Charge transfer with three strictly correlated electrons on 5 sites of a triangular lattice

A finite lattice model has three electrons, at most one per site. Along two unit vectors at 60°, the sites are A (0,0), B (1,0), C (6,0), D (4,1), E (5,1):

  A B         C
           D E

The softened Coulomb pair energy 500/√(r² + 9) is rounded to w = 158, 144, 107, 91, 86, 79, 75 at squared distances r² = 1, 3, 13, 21, 25, 31, 36. For 0 ≤ x ≤ 0.9 the mean occupations are ρ = A 0.3, B 0.1 + x, C 0.9, D 0.7, E 1 − x. A plan is a mixture of configurations (lists of occupied sites) with these means, and V(x) is the least mean repulsion of any plan.

The pair energies are
    B  C   D   E
A 158 75  91  79
B     86 107  91
C        144 158
D            158

Lower bounds. For a potential u on the sites, let c be the least of repulsion minus summed u over the 10 configurations. Averaging over a plan gives V(x) ≥ c + Σ u_i ρ_i(x), a line of slope u_B − u_E. Each u below is optimal at the stated x, and a configuration that attains c is in brackets.
1. At x = 0, u = (0, 23, 132, 148, 150) has c = 310 − 280 = 30 (ACD) and Σuρ = 374.7 − 127x, so V ≥ 404.7 − 127x.
2. At x = 0.9, u = (0, 27, 7, 18, 16) has c = 319 − 34 = 285 (ABC) and Σuρ = 37.6 + 11x, so V ≥ 322.6 + 11x.
3. Lines 1 and 2 cross at x ≈ 0.59, where u = (0, 27, 132, 152, 150) has c = 310 − 284 = 26 (ACD) and Σuρ = 377.9 − 123x, so V ≥ 403.9 − 123x.
4. Lines 2 and 3 cross at x ≈ 0.61, where u = (0, 27, 7, 27, 25) has c = 328 − 52 = 276 (ABE) and Σuρ = 52.9 + 2x, so V ≥ 328.9 + 2x.

Upper bounds. At both ends, and wherever the highest line changes, a plan attains it:
x = 0: 0.6 CDE + 0.2 ACE + 0.1 ADE + 0.1 BCE costs 0.6·460 + 0.2·312 + 0.1·328 + 0.1·335 = 404.7.
Lines 1 and 3, x = 0.8/4 = 0.2: 0.4 CDE + 0.3 BCE + 0.2 ACD + 0.1 ADE costs 0.4·460 + 0.3·335 + 0.2·310 + 0.1·328 = 379.3.
Lines 3 and 4, x = 75/125 = 0.6: 0.4 BCD + 0.3 BCE + 0.2 ACD + 0.1 ADE costs 0.4·337 + 0.3·335 + 0.2·310 + 0.1·328 = 330.1.
Lines 4 and 2, x = 6.3/9 = 0.7: 0.5 BCD + 0.2 ACD + 0.2 BCE + 0.1 ABE costs 0.5·337 + 0.2·310 + 0.2·335 + 0.1·328 = 330.3.
x = 0.9: 0.7 BCD + 0.2 ABC + 0.1 ABE costs 0.7·337 + 0.2·319 + 0.1·328 = 332.5.
Mixing neighbouring plans attains it in between, so V is exact throughout. Its greatest sag below its end-to-end chord is 26.47, and relative to that the largest gap was 6.0% with 2 lines and 3.2% with 3.

At a kink two potentials are optimal, so their difference stops a combination of counts n from fluctuating:
x | slope | in every optimal plan
0.2 | −127 → −123 | n(BD) = 1
0.6 | −123 → 2 | n(AB) = 1
0.7 | 2 → 11 | n(DE) = 1
For any bias b between −123 and 2, V(x) − bx is least at x = 0.6.